27 particles with the Gaussian core exp(−4r²) in a periodic 3D cell

27 identical classical particles lie in a periodic cell of volume 27, which is the primitive cell of a bcc lattice. They and their images interact by v(r) = exp(−4r²). Enclose e₀, the least value of the energy per particle e.

Bounds are rounded outwards (lower ones down, upper ones up). Gaps come from the printed bounds.

The edges are 3.273, 3.273, 3.273, and the wave exp(2πik·x) with indices (n₁ n₂ n₃) has k² = q/7.143, where q = n₁² + n₂² + n₃² + n₁n₂ + n₁n₃ + n₂n₃. Take Ewald's split v = s + w with s = v and w = 0, as this Gaussian is narrow, and let a hat denote the Fourier transform. Then e = b + ½ Σ s(r) + ½ Σ m ŵ(k). The first sum is over a particle's partners and images, averaged over particles, and the second over k ≠ 0, with m = |Σ exp(2πik·x)|²/729. The constant is b = [ŵ(0) − w(0)]/2 = 0. Both sums are nonnegative, so e₀ ≥ 0.

A Bravais lattice fits if its reciprocal basis has integer indices with determinant ±27. The best found are:
basis | q | first three r (partners) | ½ Σ s | e, at most
(0 3 0) (3 −3 0) (2 −1 −3) | 9, 9, 9 | 1.091 (8), 1.26 (6), 1.782 (12) | 0.03945 | 0.0395
(3 −1 0) (2 2 −3) (2 −1 −3) | 7, 9, 9 | 1.029 (2), 1.091 (6), 1.26 (4) | 0.043904 | 0.0440
(1 0 2) (3 −1 −2) (0 3 −3) | 7, 7, 9 | 0.977 (2), 1.029 (2), 1.091 (2) | 0.05135 | 0.0514
(1 0 2) (2 1 −3) (3 −3 0) | 7, 7, 9 | 0.939 (2), 1.091 (4), 1.242 (4) | 0.0526 | 0.0526
None of 304 numerical descents beats the first.

Following Delsarte and Yudin, move a function g(x) = Σ g_k cos(2πk·x)/27 from the first sum to the second. Both stay nonnegative if g lies below s summed over images and g_k ≥ −ŵ(k), and the bound rises by [g₀ − g(0)]/2. Linear programs find g, and Taylor bounds on boxes prove the inequality. Gaps are relative to the 0.0395 between b and the upper bound. The relaxed (dual) optimum can give an unused wave an impossible m ≤ −0.002, and the first with k² < 5.5 is named.
q up to | waves | lower bound | gap | violated | seconds
2 | 18 | 0.0058 | 85% | m(2 0 −1) = −0.24 | 0.2
5 | 78 | 0.0328 | 17% | m(3 −1 −1) = −0.34 | 0.3
8 | 140 | 0.0364 | 7.8% | m(4 0 −1) = −0.014 | 0.5
17 | 428 | 0.0369 | 6.6% | m(5 −1 −1) = −0.0041 | 0.8
26 | 790 | 0.0375 | 5.1% | m(5 3 −3) = −0.022 | 1.2
34 | 1204 | 0.0375 | 5.1% | m(7 0 −3) = −0.0090 | 3.0
So 0.0375 ≤ e₀ ≤ 0.0395.

Some waves of the best certificate, with m averaged over those related by symmetry (uncertified; 0 means zero within the solvers' tolerance):
indices | number | q | k | g_k | m, relaxed | m, trial
(1 0 0) | 12 | 1 | 0.374 | 0.146 | 0 | 0
(1 1 −1) | 6 | 2 | 0.529 | 0.0847 | 0 | 0
(2 0 −1) | 24 | 3 | 0.648 | 0.0460 | 0 | 0
(2 0 0) | 12 | 4 | 0.748 | 0.0235 | 0 | 0
(2 1 −1) | 24 | 5 | 0.837 | 0.0106 | 0 | 0
(3 −1 −1) | 8 | 6 | 0.916 | 0.0026 | 0 | 0
(3 0 −1) | 48 | 7 | 0.990 | 0 | 0.0017 | 0
(2 2 −2) | 6 | 8 | 1.058 | 0.00077 | 0 | 0
(3 0 0) | 12 | 9 | 1.122 | 0 | 0.52 | 0.50
(3 1 −2) | 24 | 9 | 1.122 | 0 | 0.18 | 0.25
(3 1 −1) | 24 | 10 | 1.183 | 0 | 0.029 | 0
(4 −1 −1) | 24 | 11 | 1.241 | 0 | 0.031 | 0
(4 0 −2) | 24 | 12 | 1.296 | 0 | 0.058 | 0
Over all waves, and from unrounded values, the trial's ½ Σ (ŵ + g_k) m is under 1% of the gap, and its pairs' s − g is the rest.

The infinite fcc crystal has e = 0.0390. That lies within the enclosure, so no frustration is proved.